Casimir bounds for spins 1/2 on a 14-site fragment of the triangular lattice

All 14 sites have spin s = 1/2. H = Σ J Sᵢ·Sⱼ over 23 bonds:
J = 1 on the path 1–2–…–7, the path 8–9–…–14, 1–3, 2–4, 4–6, 5–8, 6–8, 6–9, 7–9, 7–10, 9–11, 11–13, 12–14
Bound E₀, the lowest of its 16,384 energies, by splitting H into solvable pieces.

Bounds are rounded outwards (lower ones down, upper ones up). Gaps, the slack and its shares come from the printed numbers.

If H is a sum of pieces, E₀ is at least the sum of their lowest eigenvalues. S(A) sums the spins on the sites A, so S(A)² = Σ s(s+1) + 2Σ Sᵢ·Sⱼ. Two such spins of sizes a and b, coupled to c (written a ⊗ b → c), have S(A)·S(B) = [c(c+1) − a(a+1) − b(b+1)]/2. Images are under the 8 symmetries generated by (12 13), (2 3) and (1 14)(2 12)(3 13)(4 11)(5 10)(6 9)(7 8).

Minimizing each bond, E₀ ≥ −23×(1/2)×(1/2 + 1) = −17.25. That would need S₆·S(4,5,7,8,9) = −5×0.75 = −3.75, below its minimum −1.75.

A star is a site with some of its neighbours. A linear program shares the couplings among stars:
  0.5 S₆·S(4,5,7,8,9) ≥ −0.5×(1/2)×(5/2 + 1) = −0.875; likewise S₉·S(6,7,8,10,11)
  0.5 S₄·S(2,3,5,6) ≥ −0.5×(1/2)×(2 + 1) = −0.75; likewise S₁₁·S(9,10,12,13)
  0.5 S₂·S(1,3,4) ≥ −0.5×(1/2)×(3/2 + 1) = −0.625; likewise S₃·S(1,2,4), S₁₂·S(11,13,14) and S₁₃·S(11,12,14)
  0.5 S₅·S(4,6,8) ≥ −0.5×(1/2)×(3/2 + 1) = −0.625; likewise S₁₀·S(7,9,11)
  0.5 S₇·S(6,9,10) ≥ −0.5×(1/2)×(3/2 + 1) = −0.625; likewise S₈·S(5,6,9)
  0.5 S₁·S(2,3) ≥ −0.5×(1/2)×(1 + 1) = −0.5; likewise S₁₄·S(12,13)
Pairs in several pieces get their full J: 2×0.5 = 1 on 1–2, 2–3, 2–4, 4–5, 4–6, 5–6, 5–8, 6–7, 6–8, 6–9 (and pairs equivalent by symmetry). So E₀ ≥ −2×0.875 − 2×0.75 − 4×0.625 − 2×0.625 − 2×0.625 − 2×0.5 = −9.25. No weights do better: ⟨Sᵢ·Sⱼ⟩ = −0.5 on 1–2, 1–3, 2–3, 12–13, 12–14, 13–14; −0.25 on 2–4, 3–4, 4–6, 5–6, 5–8, 6–7, 6–9, 7–10, 8–9, 9–10, 9–11, 11–12, 11–13; −0.75 on 4–5, 6–8, 7–9, 10–11 obeys all such inequalities at this energy. But it makes S(1,2,3)² = 2.25 + 2×(−3×0.5) = −0.75, below its minimum 0.75.

Adding triangles:
  0.5 S₄·S(2,3,5,6) ≥ −0.5×(1/2)×(2 + 1) = −0.75; likewise S₁₁·S(9,10,12,13)
  0.5 S(1,2,3)² ≥ 0.5×(1/2)×(3/2) = 0.375; likewise S(12,13,14)²
  0.5 S₄·S(2,3) ≥ −0.5×(1/2)×(1 + 1) = −0.5; likewise S₁₁·S(12,13)
  0.25 S(4,5,6)² ≥ 0.25×(1/2)×(3/2) = 0.1875; likewise S(9,10,11)²
  0.25 S(5,6,8)² ≥ 0.25×(1/2)×(3/2) = 0.1875; likewise S(7,9,10)²
  0.25 S(6,7,9)² ≥ 0.25×(1/2)×(3/2) = 0.1875; likewise S(6,8,9)²
  0.5 S₇·S(6,10) ≥ −0.5×(1/2)×(1 + 1) = −0.5; likewise S₈·S(5,9)
Pairs in several pieces get their full J: 2×0.5 = 1 on 2–4, 4–5, 4–6, 5–6, 5–8, 6–7, 6–8, 6–9 (and pairs equivalent by symmetry). Subtract the squares' s(s+1) terms, 7.5×0.75 = 5.625. So E₀ ≥ −2×0.75 + 2×0.375 − 2×0.5 + 2×0.1875 + 2×0.1875 + 2×0.1875 − 2×0.5 − 5.625 = −7.25. Bicliques such as S(1,4)·S(2,3) gain nothing.

Any state's mean energy bounds E₀ from above. A collinear state with 2, 3, 5, 6, 9, 10, 12, 13 down frustrates 2–3, 5–6, 6–9, 9–10, 12–13 and gives −18×0.25 + 5×0.25 = −3.25. In a coupled state Sᵢ acts as gᵢS(A) (projection theorem), with g = 1 at first. Joining A to B adds the energy K times the product S(A)·S(B), where K = Σ J gᵢgⱼ over the bonds between them:
  Align S(1,4) to 1: g = 1/2.
  Align S(2,3) to 1: g = 1/2, inner bonds 1×0.25 = 0.25.
  Align S(5,9) to 1: g = 1/2.
  Align S(6,10) to 1: g = 1/2.
  Align S(11,14) to 1: g = 1/2.
  Align S(12,13) to 1: g = 1/2, inner bonds 1×0.25 = 0.25.
  S(5,9) with S₈, 1 ⊗ 1/2 → 1/2: product (0.75 − 2 − 0.75)/2 = −1, K = 2×1×(1/2) = 1, energy −1; g scales by (2 − 1)/0.75 = 4/3 and −1/3.
  S(5,8,9) with S(6,10), 1/2 ⊗ 1 → 1/2: product (0.75 − 0.75 − 2)/2 = −1, K = 3×1×(1/2)×(2/3) + 1×(−1/3)×(1/2) = 5/6, energy −5/6; g scales by (0.75 − 1)/0.75 = −1/3 and 4/3.
  S(5,6,8,9,10) with S₇, 1/2 ⊗ 1/2 → 0: product (0 − 0.75 − 0.75)/2 = −0.75, K = 2×1×(2/3) + 1×(−2/9) = 10/9, energy −5/6.
  S(1,4) with S(2,3), 1 ⊗ 1 → 0: product (0 − 2 − 2)/2 = −2, K = 4×1×(1/2)×(1/2) = 1, energy −2.
  S(11,14) with S(12,13), 1 ⊗ 1 → 0: product (0 − 2 − 2)/2 = −2, K = 4×1×(1/2)×(1/2) = 1, energy −2.
So E₀ ≤ 2×0.25 − 1 − 2×5/6 − 2×2 = −37/6, with S = 0.

method | certified E₀ | relative gap to −6.3909
23 bonds | ≥ −17.2500 | 170%
+ 108 stars | ≥ −9.2500 | 45%
+ 10 triangles | ≥ −7.2500 | 13%
+ 7 bicliques | ≥ −7.2500 | 13%
+ mixtures of S(A)², S(B)², S(A)·S(B) on pairs, ≤ 6 connected sites, stars or bicliques (0.2 s) | ≥ −6.7945 | 6.3%
SDP, ⟨O†O⟩ ≥ 0 for O linear in the spins (37 moments, <0.1 s) | ≥ −9.9969 | 56%
SDP, O quadratic (914 moments, 1 s) | ≥ −6.4291 | 0.60%
collinear | ≤ −3.2500 | 49%
coupled | ≤ −6.1666 | 3.5%
diagonalization (blocks ≤ 1001, 0.8 s) | −6.3910 to −6.3909 | 0

Uncertified ⟨Sᵢ·Sⱼ⟩, averaged over images, in the ground state (coupled state in brackets): −0.499 (−0.500) on 1–2, 0.250 (0.250) on 2–3, −0.476 (−0.500) on 2–4, −0.103 (0.000) on 4–5, −0.093 (0.000) on 4–6, −0.303 (−0.333) on 5–6, −0.547 (−0.500) on 5–8, −0.383 (−0.500) on 6–7, 0.135 (0.167) on 6–8, −0.401 (−0.333) on 6–9. The last split's slack, −6.3909 + 7.25 = 0.8591, divides among its pieces by how far their means in that state (from unrounded correlations) exceed their minima:
piece | mean | minimum | share with images
0.5 S₄·S(2,3,5,6) | −0.574 | −0.75 | 41%
0.25 S(4,5,6)² | 0.313 | 0.1875 | 29%
0.25 S(6,7,9)² | 0.238 | 0.1875 | 12%
0.5 S₇·S(6,10) | −0.465 | −0.5 | 8%
0.5 S₄·S(2,3) | −0.476 | −0.5 | 6%
0.25 S(5,6,8)² | 0.205 | 0.1875 | 4%
0.5 S(1,2,3)² | 0.3763 | 0.375 | <0.5%

Diagonalization finds S = 0 for the ground state. It puts other total spins, led by 1, above −5.9898, so at least 0.4011 higher.